Lower bounds from spin-reflection positivity for a star with 5 arms in the attractive Hubbard model

The six sites have one orbital each, and the five bonds are 1–2, 1–3, 1–4, 1–5 and 1–6. The Hamiltonian is H = −t Σ hᵢⱼ + U Σ nᵢ↑nᵢ↓, where hᵢⱼ = Σσ (c†ᵢσ cⱼσ + h.c.) hops along a bond. Here t = 1 and U = −1, so energies are in units of t.

E(N) is the lowest energy of this finite lattice model with N electrons. We certify E(4) and its even neighbours.

Bounds are rounded outwards (lower ones down, upper ones up), unless marked ≈. Differences and percentages come from the printed numbers.

Every multiplet of 4 electrons has a state with two of each spin. Its amplitudes form a 15×15 matrix W, indexed by the up and down occupations a and b. H acts as L(W) = TW + WT + D∘W, where T is the one-body operator for two spinless fermions, ∘ multiplies entries and D(a, b) = −a·b. So D is minus a Gram matrix.

Replacing a Hermitian W by |W| can't raise that term and changes no other, so some lowest state has W₀ ⪰ 0 (Lieb). If W ≻ 0 and L(W) ⪰ eW, then E(4) tr(W₀W) = tr(W₀L(W)) ≥ e tr(W₀W). This matrix form of Barta's bound needs only 15×15 factorizations for 225 amplitudes. The one-electron levels are ±2.236 and 0 (four times). W = 1 has L(W) = 2T − 2, so the lowest two give e ≈ 2×(−2.236) − 2 = −6.472. The best determinant found gives −5.66665 and a converged Lanczos vector −5.81129. Errors below are measured from the latter, as shares of the correlation energy between the two, 0.14464.

The matrix exp(−βT) is a number-projected BCS state, and multiplying its entries by exp(−gD), a Gutzwiller factor, keeps it positive. With tr W² = 1 and δ = 10⁻⁷ added to the diagonal, the largest e and the Rayleigh quotient bracket E(4) (a dash is below −100):

β | g = 0 | g = 0.05 | g = 0.1 | g = 0.2 | g = 0.3
0.3 | [−6.06, −4.5] | [−6.07, −4.4] | [−6.08, −4.3] | [−6.11, −4.2] | [−6.13, −4.0]
0.5 | [−5.94, −5.32] | [−5.95, −5.26] | [−5.97, −5.19] | [−5.99, −5.05] | [−6.01, −4.89]
0.7 | [−6.07, −5.64] | [−5.895, −5.61] | [−5.897, −5.57] | [−5.92, −5.47] | [−5.95, −5.35]
1.5 | [–, −5.791] | [−15.6, −5.8037] | [−6.79, −5.8088] | [−5.832, −5.797] | [−5.856, −5.755]
3 | [–, −5.773] | [−21, −5.790] | [−11.3, −5.8023] | [−6.45, −5.8049] | [−5.842, −5.778]
10 | [–, −5.772] | [−22, −5.790] | [−11.6, −5.8018] | [−6.52, −5.8048] | [−5.841, −5.778]

The best lower bound here, at β = 1.5 and g = 0.2, errs by 14%, and the best upper bound, at β = 1.5 and g = 0.1, by 1.7%. The latter state's own lower bound is worse than that of W = 1.

After 4 Lanczos steps, W's eigenvalues begin 0.498, 0.498, 0.498, 0.498 and 0.047. With δ = 10⁻⁷ it proves −5.81130 ≤ E(4) ≤ −5.81129, in <0.01 s. Other sectors go the same way.

N | size of W | free electrons | E(N) ≥ | E(N) ≤ | E(N) − E(N − 2)
2 | 6 | −4.472 | −4.8113 | −4.8112 | –
4 | 15 | −4.472 | −5.8113 | −5.8112 | [−1.0001, −0.9999]
6 | 20 | −4.472 | −6.8113 | −6.8112 | [−1.0001, −0.9999]
8 | 15 | −4.472 | −7.8113 | −7.8112 | [−1.0001, −0.9999]

So at N = 4 the next pair costs −0.0002 to 0.0002 more than the last, against 0.000 for free electrons.